A donor in a parabolic dot

The confinement has ω_x = 0.1, ω_y = 0.1 and ω_z = 0.25. In effective atomic units and without spin, H = ½p² + 0.005x² + 0.005y² + 0.03125z² − 1/r. Enclose E, the lowest level with L_z = m = 0 and even parity under z → −z, in the 3D continuum.

Bounds, including intermediate ones, are rounded outwards (lower ones down, upper ones up), and each ε up to which W ≥ 0 is proved is rounded down. Gaps and percentages come from the printed numbers.

Expanded, H = H₀ − 1/r with H₀ = ½p² + 0.005ρ² + 0.03125z², where ρ² = x² + y². Its transverse frequency is 0.1. Its spectrum in the sector starts at E₀ = 0.1 + 0.5·0.25 = 0.225.

Dropping the harmonic terms leaves the Coulomb level n = 1, so E ≥ −1/2. Giving 0.475p² to the attraction puts its level n = 1 at −0.5/0.95. Then H₀ − 0.475p² starts at 0.225·√0.05 ≥ 0.0503. Together, E ≥ −0.4761. From above, the trial function e^(−λr) with nℓ = 1s has ⟨H⟩ = 0.5λ² − λ + 0.04125/λ², and λ = 1.1 gives E ≤ −0.4609.

To prove E ≥ ε, show that H − ε has no negative eigenvalue. For a share t of the kinetic energy, write H − ε = [t(p² + λ²)/2 − 1/r] + W. The bracket is diagonal in the Sturmians, which are Coulomb functions with the common exponent λ and ⟨1/r⟩ = 1. Its entries are tλn − 1, with n = radial nodes + ℓ + 1, so only the first few are negative. If W ≥ 0, then W ≥ WP(PWP)⁻¹PW for any projector P (Aronszajn), and with P on a few Sturmians that leaves a finite matrix. For one function φ, with w = ⟨s, Wφ⟩ on each Sturmian s, the determinant changes sign, so that one negative eigenvalue is lifted, if ⟨φ, Wφ⟩ + Σw²/(tλn − 1) < 0. Sturmians left out of a table have w = 0.

Take t = 0.89, λ = 1.1 and ε = −0.4644. Then H₀ − 0.445p² starts at 0.225·√0.11 ≥ 0.074624. That is at least ε + tλ²/2 = 0.07405, so W ≥ 0. For the single Sturmian φ with nℓ = 1s,
  Wφ = [0.121/r − 0.1406 + 0.005ρ² + 0.03125z²]φ.
The table has each operator's element between s and φ at λ = 1. By scaling, w is their sum with the weights −0.1406/1.1 ≈ −0.12782, 0.005/1.1³ ≈ 0.0037566 and 0.03125/1.1³ ≈ 0.023479, plus 0.121 for s = φ.
s (nℓ) | overlap | ρ² | z² | w | tλn − 1 | w²/(tλn − 1)
1s | 1 | 2 | 1 | 0.02417 | −0.021 | −0.02782
2s | −√2/2 | −3√2 | −3√2/2 | 0.02464 | 0.958 | 6.337e-4
3s | 0 | 2√3 | √3 | 0.05368 | 1.937 | 0.001488
3d | 0 | −√6 | √6 | 0.04831 | 1.937 | 0.001205
4s | 0 | −1 | −1/2 | −0.01550 | 2.916 | 8.2e-5
4d | 0 | 1 | −1 | −0.01972 | 2.916 | 1.3e-4
The last column and ⟨φ, Wφ⟩ = 0.02417 add up to −1.1e-4 < 0. That lifts the bracket's only negative entry, so E ≥ −0.4644.

Now P takes all Sturmians with n ≤ N. The upper bound is Rayleigh–Ritz's in the same shells, with its own λ, and both are checked in interval arithmetic.
N | functions | λ | t | lower | upper | gap/binding | seconds, given λ
1 | 1 | 1.1 | 0.89 | −0.46431 | −0.4609 | 0.0049 | 0.02
2 | 2 | 1.1 | 0.89 | −0.46408 | −0.4627 | 0.0020 | 0.02
3 | 4 | 1.2 | 0.788 | −0.463909 | −0.463827 | 1.2e-4 | 0.03
5 | 9 | 1.2 | 0.788 | −0.46389373 | −0.4638909 | 4.1e-6 | 0.03
7 | 16 | 1.5 | 0.5469 | −0.46389307 | −0.46389285 | 3.2e-7 | 0.02
The binding energy obeys 0.68889285 ≤ E₀ − E ≤ 0.68889307, and relative gaps use its lower end. The earlier lower bounds fall short of the best upper one by 5.2% (free atom), 1.8% (shared kinetic energy) and 0.074% (one-function projection).

Perturbation theory from −1/2 adds 0.04125 at first order, and −0.006097 (ℓ = 0) and −0.002297 (ℓ = 2) at second order. Its total, −0.46714, is below the best lower bound by 0.47% of the binding energy.

At N = 3 and λ = 1.2, a small t leaves more Sturmians with tλn < 1, and a large t makes W ≥ 0 fail sooner:
t | 1/(tλ) | W ≥ 0 is proved up to ε = | lower
0.08 | 10.4 | 0.1582 | none found
0.2 | 4.17 | 0.0572 | none found
0.4 | 2.08 | −0.1138 | −0.46444
0.788 | 1.06 | −0.4638 | −0.463909
0.89 | 0.936 | −0.5662 | −0.567

The best Ritz function's moments (uncertified), with the first trial's in brackets, are ⟨1/r⟩ ≈ 1.06 (1.10), ⟨ρ²⟩ ≈ 1.75 (1.65) and ⟨z²⟩ ≈ 0.764 (0.826). The weights of ℓ = 0 and 2 are 0.9989 and 0.0011.

Other levels, bounded the same way:
sector | level | lower | upper | level − E ≥ | ≤
m = 0, odd in z | 1 | 0.11611 | 0.11612 | 0.58000 | 0.58002
m = 1, even in z | 1 | 0.01776 | 0.01777 | 0.48165 | 0.48167
m = 1, odd in z | 1 | 0.32852 | 0.32853 | 0.79241 | 0.79243

The sector's lowest level of H + gρ² is concave in g, and its slope is the mean ⟨ρ²⟩. So the chords between lower bounds at ±g and E ≤ −0.46389285 enclose that mean.
g | lower at g | lower at −g | mean ≥ | ≤
0.002 | −0.46043634 | −0.46742583 | 1.728 | 1.767
0.0001 | −0.46371849 | −0.46406789 | 1.7436 | 1.7504
0.00002 | −0.46385813 | −0.46392807 | 1.736 | 1.761